Exactly solvable pieces for the spin-1/2 Heisenberg model on the triangular kagome lattice with the short diagonals of its dodecagons, J = (1, 1, 1, 1)

Spins 1/2 sit on the infinite triangular kagome lattice with the short diagonals of its dodecagons. Its 2D cell has nine sites (A1 to A3, B1 to B6), and B1(0,−1) is B1 shifted by (0,−1) cells. Each cell's 30 bonds form four symmetry classes:
class 1, J₁ = 1: A1–B1(0,−1), A1–B3(1,−1), A1–B4, A1–B6, A2–B1, A2–B2, A2–B4, A2–B5, A3–B2, A3–B3, A3–B5(−1,0), A3–B6 (making a connected net)
class 2, J₂ = 1: B1–B3(1,0), B1–B5, B2–B4, B2–B6, B3–B5(−1,0), B4–B6 (making triangles)
class 3, J₃ = 1: A1–A2, A1–A2(0,−1), A1–A3, A1–A3(1,−1), A2–A3, A2–A3(1,0) (short diagonals, making a connected net)
class 4, J₄ = 1: B1–B2, B1–B6(0,1), B2–B3, B3–B4(−1,1), B4–B5, B5–B6(1,0) (short diagonals, making hexagons)
H = Σ J Sᵢ·Sⱼ counts each bond once, with ħ = 1. Bound the ground-state energy per site, e.

Decimal bounds are rounded outwards (lower ones down, upper ones up). Gaps and percentages come from the printed numbers.

Let cₖ be the mean of ⟨S·S⟩ over class k. The classes have 4/3, 2/3, 2/3 and 2/3 bonds per site, so e = (4/3)c₁ + (2/3)c₂ + (2/3)c₃ + (2/3)c₄. An operator inequality on a small piece, averaged over its symmetry copies, constrains c₁, c₂, c₃ and c₄ in any state. Minimizing e under such constraints gives a lower bound. A piece's sites are numbered as listed, and a sum of spins shares its letter with its quantum number.

Single bonds allow −3/4 ≤ c₁, c₂, c₃, c₄ ≤ 1/4, so e ≥ −5/2, with the optimum c = (−3/4, −3/4, −3/4, −3/4).

Stars.
(a) On the six-arm star {B1, A2, B2, B5, A1(0,1), B3(1,0), B6(0,1)}, K = S₂+…+S₇ and T = S₁+K give S₁·K = (1/2)T(T+1) − (1/2)K(K+1) − 3/8, with minimum −2 at (K, T) = (3, 5/2) (next −3/2 at (2, 3/2), then −1 at (1, 1/2)). Its bonds 1–2, 1–5 (class 1), 1–4, 1–6 (class 2) and 1–3, 1–7 (class 4) give 2c₁ + 2c₂ + 2c₄ ≥ −2, which the last optimum's −9/2 violates.
(b) On the eight-arm star {A1, A2, A3, B4, B6, A2(0,−1), B1(0,−1), A3(1,−1), B3(1,−1)}, K = S₂+…+S₉ and T = S₁+K give S₁·K = (1/2)T(T+1) − (1/2)K(K+1) − 3/8, with minimum −5/2 at (K, T) = (4, 7/2) (next −2 at (3, 5/2), then −3/2 at (2, 3/2)). Its bonds 1–4, 1–5, 1–7, 1–9 (class 1) and 1–2, 1–3, 1–6, 1–8 (class 3) give 4c₁ + 4c₃ ≥ −5/2, which the last optimum's −6 violates.
By (a) and (b), e = (1/3)(2c₁ + 2c₂ + 2c₄) + (1/6)(4c₁ + 4c₃) ≥ −2/3 − 5/12 = −13/12, now at c = (−3/8, −3/8, −1/4, −1/4).

Simplices.
(c) On the triangle {A2, B1, B2}, T = S₁+S₂+S₃ gives S₁·S₂ + S₁·S₃ + S₂·S₃ = (1/2)T(T+1) − 9/8, with minimum −3/4 at T = 1/2 (next 3/4 at 3/2). Its bonds 1–2, 1–3 (class 1) and 2–3 (class 4) give 2c₁ + c₄ ≥ −3/4, which the last optimum's −1 violates.
(d) The triangle {B1, B5, B3(1,0)} has the levels of (c). Its three bonds of class 2 give 3c₂ ≥ −3/4, which the last optimum's −9/8 violates.
(e) The triangle {A1, A2, A3} has the levels of (c). Its three bonds of class 3 give 3c₃ ≥ −3/4, which the last optimum's −3/4 just meets.
By (c), (d) and (e), e = (2/3)(2c₁ + c₄) + (2/9)(3c₂) + (2/9)(3c₃) ≥ −1/2 − 1/6 − 1/6 = −5/6, now at c = (−1/4, −1/4, −1/4, −1/4).

Complete multipartite pieces gain nothing, as c = (−1/4, −1/4, −1/4, −1/4) still satisfies all 12 inequalities kept for these pieces, which aren't listed here.

Pieces with weighted inner bonds.
(f) On the bow tie {B1, A2, B2, A1(0,1), B6(0,1)}, K = S₂+S₃, L = S₄+S₅, M = K+L and T = S₁+M give 2S₁·M + S₄·S₅ + S₂·S₃ = T(T+1) − M(M+1) + (1/2)L(L+1) + (1/2)K(K+1) − 9/4, with minimum −5/2 at (K, L, M, T) = (0, 1, 1, 1/2) and (1, 1, 2, 3/2) (next −3/2 at (0, 0, 0, 1/2) and (1, 1, 1, 1/2)), up to swapping like groups of sites. Its bonds 1–2, 1–4, 2–3, 4–5 (class 1) and 1–3, 1–5 (class 4), counted with their weights, give 6c₁ + 4c₄ ≥ −5/2, which the last optimum's −5/2 just meets.
(g) On the three-triangle windmill {B1, A2, B2, B5, B3(1,0), A1(0,1), B6(0,1)}, K = S₂+S₃, L = S₄+S₅, M = S₆+S₇, N = K+L+M and T = S₁+N give 2S₁·N + S₆·S₇ + S₄·S₅ + S₂·S₃ = T(T+1) − N(N+1) + (1/2)M(M+1) + (1/2)L(L+1) + (1/2)K(K+1) − 3, with minimum −13/4 at (K, L, M, N, T) = (0, 0, 1, 1, 1/2), (0, 1, 1, 2, 3/2) and (1, 1, 1, 3, 5/2) (next −9/4), up to swapping like groups of sites. Its bonds 1–2, 1–6, 2–3, 6–7 (class 1), 1–4, 1–5, 4–5 (class 2) and 1–3, 1–7 (class 4), counted with their weights, give 6c₁ + 5c₂ + 4c₄ ≥ −13/4, which the last optimum's −15/4 violates.
(h) On the four-triangle windmill {A1, A2, B4, A3, B6, A2(0,−1), B1(0,−1), A3(1,−1), B3(1,−1)}, K = S₂+S₃, L = S₄+S₅, M = S₆+S₇, N = S₈+S₉, P = K+L+M+N and T = S₁+P give 2S₁·P + S₈·S₉ + S₆·S₇ + S₄·S₅ + S₂·S₃ = T(T+1) − P(P+1) + (1/2)N(N+1) + (1/2)M(M+1) + (1/2)L(L+1) + (1/2)K(K+1) − 15/4, with minimum −4 at (K, L, M, N, P, T) = (0, 0, 0, 1, 1, 1/2), (0, 0, 1, 1, 2, 3/2), (0, 1, 1, 1, 3, 5/2) and (1, 1, 1, 1, 4, 7/2) (next −3), up to swapping like groups of sites. Its eight class-1 and four class-3 bonds, counted with their weights, give 12c₁ + 8c₃ ≥ −4, which the last optimum's −5 violates.
By (e), (f), (g) and (h), e = (4/27)(3c₃) + (1/30)(6c₁ + 4c₄) + (2/15)(6c₁ + 5c₂ + 4c₄) + (1/36)(12c₁ + 8c₃) ≥ −1/9 − 1/12 − 13/30 − 1/9 = −133/180, now at c = (−1/6, −3/20, −1/4, −3/8).

Trial states give upper bounds.
Point the spins in a plane, with A1 at 0°, A2 at 120°, A3 at 240°, B1 at 240°, B2 at 0°, B3 at 120°, B4 at 240°, B5 at 0°, B6 at 120° in every cell. Then c₁ = (1/4)cos 120°, c₂ = (1/4)cos 120°, c₃ = (1/4)cos 120° and c₄ = (1/4)cos 120°, so e ≤ −5/12 < −0.4166.
Put A3, B1 and B4 down and A1, A2, B2, B3, B5 and B6 up in every cell. Then 8 of 12, 4 of 6, 4 of 6 and 4 of 6 bonds are antiparallel, so c = (−1/12, −1/12, −1/12, −1/12) and e ≤ −5/18 < −0.2777.
On each antiparallel bond, with i up and j down, now apply exp(−2iθ SˣᵢSʸⱼ), and write s = sin θ, u = cos θ. These gates commute, and a partner of spin S shortens a site's mean spin by u^(2S). Summing 2S over a site's partners gives m = 4 (A1, A2), 8 (A3), 6 (B1, B4) and 3 (B2, B3, B5, B6). With g = uᵐ⁻¹, a gated bond's ⟨S·S⟩ is multiplied by gᵢgⱼ + s(gᵢ + gⱼ), and any other's by u^(2S) for each partner that its ends don't share:
  c₁ = (1/12)u − (1/12)u⁸ − (1/12)u⁹ − (1/12)su² − (1/12)su³ − (1/12)su⁵ − (1/12)su⁷
  c₂ = (1/12)u² − (1/6)u⁷ − (1/6)su² − (1/6)su⁵
  c₃ = (1/12)u⁴ − (1/6)u¹⁰ − (1/6)su³ − (1/6)su⁷
  c₄ = (1/12)u⁴ − (1/6)u⁷ − (1/6)su² − (1/6)su⁵
At s = 0.24, c ≈ (−0.11928, −0.12907, −0.11897, −0.13359) and e ≤ −0.4134.
Or isolate the 5-site piece {A3, B3, A1, A2, B6} and the square {B1, B4, B2, B5}, repeated in every cell. Rotation-averaged ground states make all other bonds vanish. On {A3, B3, A1, A2, B6}, K = S₄+S₅, L = S₃+K, M = S₂+L and T = S₁+M give S₁·M + S₃·K = (1/2)T(T+1) − (1/2)M(M+1) + (1/2)L(L+1) − (1/2)K(K+1) − 3/4, with minimum −2 at (K, L, M, T) = (1, 1/2, 1, 1/2). On {B1, B4, B2, B5}, K = S₁+S₂, L = S₃+S₄ and T = K+L give K·L = (1/2)T(T+1) − (1/2)L(L+1) − (1/2)K(K+1), with minimum −2 at (K, L, T) = (1, 1, 0). So e ≤ (−2 − 2)/9 = −4/9 < −0.4444.

Each row keeps the pieces above it, except in the last column. Gaps run from the exact fractions above to the −4/9 of the product of pieces, relative to its magnitude.
pieces added | inequalities kept for these pieces (the strongest for each left side) | e ≥ | gap | e ≥ from these and single bonds
single bonds | 8 | −2.5000 | 463% | −2.5000
stars | 22 | −1.0834 | 144% | −1.0834
simplices | 5 | −0.8334 | 88% | −0.8334
complete multipartite pieces | 12 | −0.8334 | 88% | −1.0556
pieces with weighted inner bonds | 173 | −0.7389 | 66% | −0.7389
The last column also rests on:
  2c₂ + 2c₄ ≥ −2, from equal weights on the square {B1, B4, B2, B5} (opposite corners first)
  4c₁ + 2c₂ + 2c₄ ≥ −2, from equal weights on the square pyramid {A1, B4, B1(0,−1), B6, B3(1,−1)}
  4c₁ + c₂ + 3c₃ ≥ −2, from equal weights on the square pyramid {A1, A2, B6, A3, B4}
  6c₃ ≥ −3/2, from weights 1 (1–2, 1–3, 1–4, 1–5, 2–3, 4–5) on the bow tie {A1, A2, A3, A2(0,−1), A3(1,−1)}
  for complete multipartite pieces, e = (2/9)c₄ + (1/9)(2c₂ + 2c₄) + (1/9)(4c₁ + 2c₂ + 2c₄) + (2/9)(4c₁ + c₂ + 3c₃) ≥ −1/6 − 2/9 − 2/9 − 4/9 = −19/18
  for pieces with weighted inner bonds, e = (2/27)(6c₃) + (1/30)(6c₁ + 4c₄) + (2/15)(6c₁ + 5c₂ + 4c₄) + (1/36)(12c₁ + 8c₃) ≥ −1/9 − 1/12 − 13/30 − 1/9 = −133/180
Of the inequalities kept in all rows together, 200 aren't printed above, as no bound in the table needs them.

So −0.7389 ≤ e ≤ −0.4444. With e ≤ −4/9, single bonds and the lettered inequalities force c₁ ≥ −0.500; c₂ ≥ −0.250; c₃ ≥ −0.250.

Varying J₃ alone also uses:
  8c₁ + 2c₄ ≥ −5/2, from weights 2 (1–2, 1–3, 1–4, 1–5) and 1 (2–3, 4–5) on the bow tie {A1, B4, B3(1,−1), B6, B1(0,−1)}
  11c₁ + 2c₂ + 2c₃ + 2c₄ ≥ −15/4, from weights 5 (1–2) and 2 (1–3, 1–4, 1–5, 2–3, 2–4, 2–5) on the 5-site piece {A1, B4, A2, B6, B3(1,−1)}
The bound is then a broken line:
J₃ | optimal c | e ≥
0 to 1/8 | (−1/4, −3/20, −1/10, −1/4) | −3/5 − (1/15)J₃
1/8 to 1/3 | (−6/25, −3/20, −7/50, −53/200) | −179/300 − (7/75)J₃
1/3 to 2 | (−1/6, −3/20, −1/4, −3/8) | −103/180 − (1/6)J₃